Onsager's lower bound for Tl²²⁺

The thallium ion Tl²²⁺ has 59 electrons and a fixed nucleus, with H = Σᵢ(−½∇ᵢ² − 81/rᵢ) + W (continuum, nonrelativistic, atomic units), where W sums 1/rᵢⱼ over 1711 pairs. Bound its lowest energy E by replacing W with a one-electron potential.

Bounds are rounded outwards (lower ones down, upper ones up). Gaps and percentages come from the printed numbers.

The Hartree–Fock determinant [Kr] 4d¹⁰ 4f¹³ ²F° gives E ≤ −18772. Its repulsion, 5912, is a spherical Hartree energy of 6245 less X = 333 for exchange and self-interaction. Dropping W leaves hydrogenic shells with 2, 8, 18 and 31 electrons, so E ≥ −81²(2/2 + 8/8 + 18/18 + 31/32) ≥ −26039.

Smear each electron into a unit cloud ∝ exp(−|x − xᵢ|²/s²). By Newton's theorem two clouds repel by at most 1/rᵢⱼ, and the 59 clouds minus any screening charge σ have positive Coulomb energy, a square that we drop. If σ is a sum of Gaussians with charges q and radii a,

W ≥ Σᵢu(rᵢ) − D,  u(r) = Σq erf(r/√(a² + s²))/r − 1/(√(2π)s),  D = ΣΣqq′/√(π(a² + a′²)).

The electrons are now independent, so E is at least the sum of the 59 lowest levels of −½∇² − 81/r + u, less D. One Gaussian, with q = 50.4, a = 0.19 and s = 0.053, makes u = 50.4 erf(r/√0.038909)/r − 1/(0.053√(2π)) and D = 50.4²/(0.19√(2π)) ≤ 5333.57. Sturm counts bound the levels from below, per electron: 1s² −3000.85, 2s² −554.23, 2p⁶ −550.13, 3s² −146.93, 3p⁶ −140.65, 3d¹⁰ −126.69, 4s² −61.16, 4p⁶ −57.72, 4d¹⁰ −50.47, 4f¹³ −38.89, so E ≥ −14294.51 − 5333.57 ≥ −19629.

Mean radii run from 0.019 to 0.43, so let each electron take, at each r, the allowed s that makes u largest. Each row refits the parameters (the first four rows start from the later ones), and its gap is measured from −18772.

Gaussians in σ | total charge | allowed widths | E ≥ | gap | gap/X | seconds
1 | 50.4 | 0.053 | −19629 | 857 | 2.57 | 0.6
4 | 58.77 | 0.044 | −19362 | 590 | 1.77 | 0.6
4 | 59.1 | 0.027, 0.081 | −19179 | 407 | 1.22 | 0.9
4 | 58.79 | 0.021, 0.047, 0.11 | −19133 | 361 | 1.08 | 0.9
1 | 48.5 | all | −19470 | 698 | 2.10 | 0.4
2 | 56.9 | all | −19121 | 349 | 1.05 | 0.5
3 | 58.3 | all | −19093 | 321 | 0.964 | 2
4 | 58.8 | all | −19090 | 318 | 0.955 | 2

Of the first row's gap, more Gaussians alone remove 31%, free widths alone 19%, and both 63%.

With the single width 0.044, (q, a) = (0.57, 0.044), (6.4, 0.06), (15.8, 0.13), (36, 0.36) gives D ≤ 5856.90 and, per electron, the lower bounds 1s² −2944.34, 2s² −523.10, 2p⁶ −512.76, 3s² −142.85, 3p⁶ −135.35, 3d¹⁰ −118.46, 4s² −51.81, 4p⁶ −48.29, 4d¹⁰ −41.11, 4f¹³ −31.22, so E ≥ −13504.16 − 5856.90 ≥ −19362.

The last row's (q, a) = (1.7, 0.018), (5.8, 0.052), (15.8, 0.13), (35.5, 0.36) gives D ≤ 6137.70 (the unrounded sum of self-energies near 64.1, 258, 766, 1397 and cross terms near 202, 231, 189, 739, 639, 1654). At a few radii, with one term for each Gaussian and the smeared electron's self-energy last, adding the terms as rounded:

r | best s | u(r) | screened charge 81 − ru
0.01 | 0.013 | 81 + 121 + 136 + 111 − 31 = 418 | 76.8
0.02 | 0.015 | 66 + 116 + 135 + 111 − 27 = 401 | 73.0
0.05 | 0.024 | 33.4 + 90.8 + 128.7 + 110.3 − 16.6 = 346.6 | 63.7
0.1 | 0.038 | 17.0 + 56.4 + 111.2 + 107.9 − 10.5 = 282.0 | 52.8
0.2 | 0.064 | 8.5 + 29.0 + 75.0 + 99.5 − 6.2 = 205.8 | 39.8
0.5 | 0.14 | 3.40 + 11.60 + 31.59 + 66.23 − 2.85 = 109.97 | 26.0
1 | 0.37 | 1.70 + 5.80 + 15.80 + 35.28 − 1.08 = 57.50 | 23.5

Its lowest levels, beside those of the bare nucleus:

subshell | electrons | −81²/2n² | level ≥ | running sum
1s | 2 | −3281 | −2877.88 | −5755.76
2s | 2 | −820 | −505.78 | −6767.32
2p | 6 | −820 | −489.39 | −9703.66
3s | 2 | −365 | −137.57 | −9978.80
3p | 6 | −365 | −129.45 | −10755.50
3d | 10 | −365 | −113.85 | −11894.00
4s | 2 | −205 | −46.59 | −11987.18
4p | 6 | −205 | −42.93 | −12244.76
4d | 10 | −205 | −36.05 | −12605.26
4f | 13 | −205 | −26.68 | −12952.10

So E ≥ −12952.10 − 6137.70 ≥ −19090, and the gap of 318 is 1.7% of the upper bound's size and 5.4% of the repulsion. Deleting each Gaussian in turn, without refitting, costs 65, 334, 1044 and 1576.

Evaluating each step in the determinant splits the gap (uncertified):

source | first row | last row
smearing | 365 | 139
square: clouds about their spherical mean | 231 | 176
square: that mean minus σ | 216 | 1
the rest: orbital relaxation, mesh and rounding | 45 | 2

The hole energy, u minus the potential of σ, stands in for exchange. Per electron:

orbital | ⟨r⟩ | s there | exchange | hole energy | ratio
1s | 0.019 | 0.015 | −28.4 | −43.2 | 1.5
2s | 0.079 | 0.032 | −11.7 | −20.4 | 1.7
2p | 0.066 | 0.029 | −11.7 | −22.6 | 1.9
3s | 0.20 | 0.064 | −5.91 | −10.7 | 1.8
3p | 0.19 | 0.061 | −5.78 | −11.3 | 2.0
3d | 0.16 | 0.054 | −5.63 | −11.9 | 2.1
4s | 0.43 | 0.12 | −3.08 | −5.64 | 1.8
4p | 0.43 | 0.12 | −2.94 | −5.67 | 1.9
4d | 0.43 | 0.12 | −2.67 | −5.59 | 2.1
4f | 0.43 | 0.12 | −2.29 | −5.34 | 2.3

Summed over the determinant's electrons, hole energies overshoot exchange by 30, 83, 105 and 90 in shells n = 1, 2, 3 and 4. The gap is 13 times the 4f orbital's binding energy, 25.2, far too coarse for ionization energies.